Two electrons in a prolate quantum dot

Two electrons in a trap with frequencies 1.8, 1.8 and 1 have the relative Hamiltonian H = p² + ¼[3.24(x² + y²) + z²] + λ/r on ℝ³, in oscillator units, with λ = 20. E₁ ≤ E₂ ≤ … are its singlet levels that are even in z, with angular momentum 0 about that axis.

Bounds, including ρ, are rounded outwards (lower ones down, upper ones up). Gaps come from the printed numbers.

At λ = 0, the levels (i + ½) + 1.8(j + 1), with i even and j = 0, 2, …, begin with 2.3 at (0, 0), 4.3 at (2, 0), 5.9 at (0, 2), 6.3 at (4, 0), 7.9 at (2, 2), 8.3 at (6, 0), 9.5 at (0, 4), 9.9 at (4, 2), 10.3 at (8, 0), 11.5 at (2, 4), 11.9 at (6, 2), 12.3 at (10, 0) and 13.1 at (0, 6). The tangent 20/r ≥ 30/3.43 − 10r²/3.43³ takes 0.991237 off each squared trap frequency, leaving modes 0.09361 and 1.49959. So E₁ ≥ 10.292 from 8.74636 + 0.5 × 0.09361 + 1 × 1.49959 and E₂ ≥ 10.479 from 8.74636 + 2.5 × 0.09361 + 1 × 1.49959.

Trial functions are rᵏ Y(l, m = 0) exp(−0.325r²), with θ the angle from the z axis and |l| ≤ k ≤ D. H sends rᵏ to [l(l + 1) − k(k + 1)]rᵏ⁻² + λrᵏ⁻¹ + (1.3k + 1.95)rᵏ + (0.3875 − 0.56 cos²θ)rᵏ⁺², and between l = 0, 2 and 4, cos²θ has diagonal 1/3, 11/21, 39/77 and couplings √(4/45) and √(16/245).

Levels rise with λ, and if Eₙ₊₁ ≥ ρ, a state with mean η < ρ and variance σ² proves Eₙ ≥ η − σ²/(ρ − η). So start from E₁₃ ≥ 13.1, and raise λ while the Ritz value of E₁₂ (D = 28) stays under that.
λ | Ritz values just below η | η − σ²/(ρ − η) | from here on
2 | 10.75, 11.08, 12.28, 12.59 | 13.0018 − (4.6×10⁻⁹)/(13.1 − 13.0018) | E₁₂ ≥ 13.001
3 | 10.90, 11.20, 11.52, 12.64 | 12.9344 − (2.4×10⁻¹⁰)/(13.001 − 12.9344) | E₁₁ ≥ 12.934
3.5 | 9.80, 11.07, 11.41, 11.76 | 12.8065 − (1.1×10⁻¹⁰)/(12.934 − 12.8065) | E₁₀ ≥ 12.806
5.5 | 10.10, 10.69, 11.74, 12.17 | 12.6832 − (2.2×10⁻¹⁰)/(12.806 − 12.6832) | E₉ ≥ 12.683
6.5 | 9.72, 10.45, 11.13, 12.07 | 12.5317 − (3.1×10⁻¹⁰)/(12.683 − 12.5317) | E₈ ≥ 12.531
7.5 | 9.31, 10.14, 10.80, 11.57 | 12.3883 − (2.7×10⁻¹¹)/(12.531 − 12.3883) | E₇ ≥ 12.388
9 | 8.82, 9.89, 10.74, 11.32 | 12.2005 − (3.3×10⁻¹¹)/(12.388 − 12.2005) | E₆ ≥ 12.2
11.5 | 8.39, 9.85, 10.86, 11.66 | 12.1592 − (2.0×10⁻¹¹)/(12.2 − 12.1592) | E₅ ≥ 12.159
12.5 | 8.74, 10.23, 11.24 | 12.0035 − (2.3×10⁻¹²)/(12.159 − 12.0035) | E₄ ≥ 12.003
14 | 9.25, 10.77 | 11.8073 − (2.0×10⁻¹²)/(12.003 − 11.8073) | E₃ ≥ 11.807
17 | 10.21 | 11.7766 − (9.9×10⁻¹³)/(11.807 − 11.7766) | E₂ ≥ 11.776

At λ = 20, take ρ = 11.776. The same inequality, Temple's, now bounds E₁ from the unrounded η and σ². E₁'s gap is relative to its Coulomb shift 8.82.
D | functions | E₁ | σ² for E₁ | gap | time
4 | 9 | [4.68, 11.53] | 1.7 | 78% | 7 ms
6 | 16 | [10.49, 11.20] | 0.41 | 8.0% | 10 ms
8 | 25 | [11.01, 11.13] | 0.071 | 1.4% | 20 ms
12 | 49 | [11.1156, 11.1167] | 0.00071 | 0.012% | 30 ms
16 | 81 | [11.1166283, 11.1166331] | 3.1×10⁻⁶ | 5.4×10⁻⁵% | 40 ms
24 | 169 | [11.116632893, 11.116632894] | 1.7×10⁻¹¹ | 1.1×10⁻⁸% | 0.11 s
Neither 4.3 nor 10.479 could have served as Temple's ρ for E₁. E₁'s trial state has weights 0.2507, 0.5324, 0.1825, 0.0307, 0.0034, 0.0003 in l = 0, 2, 4, 6, 8, 10, and under 0.0001 in each other l.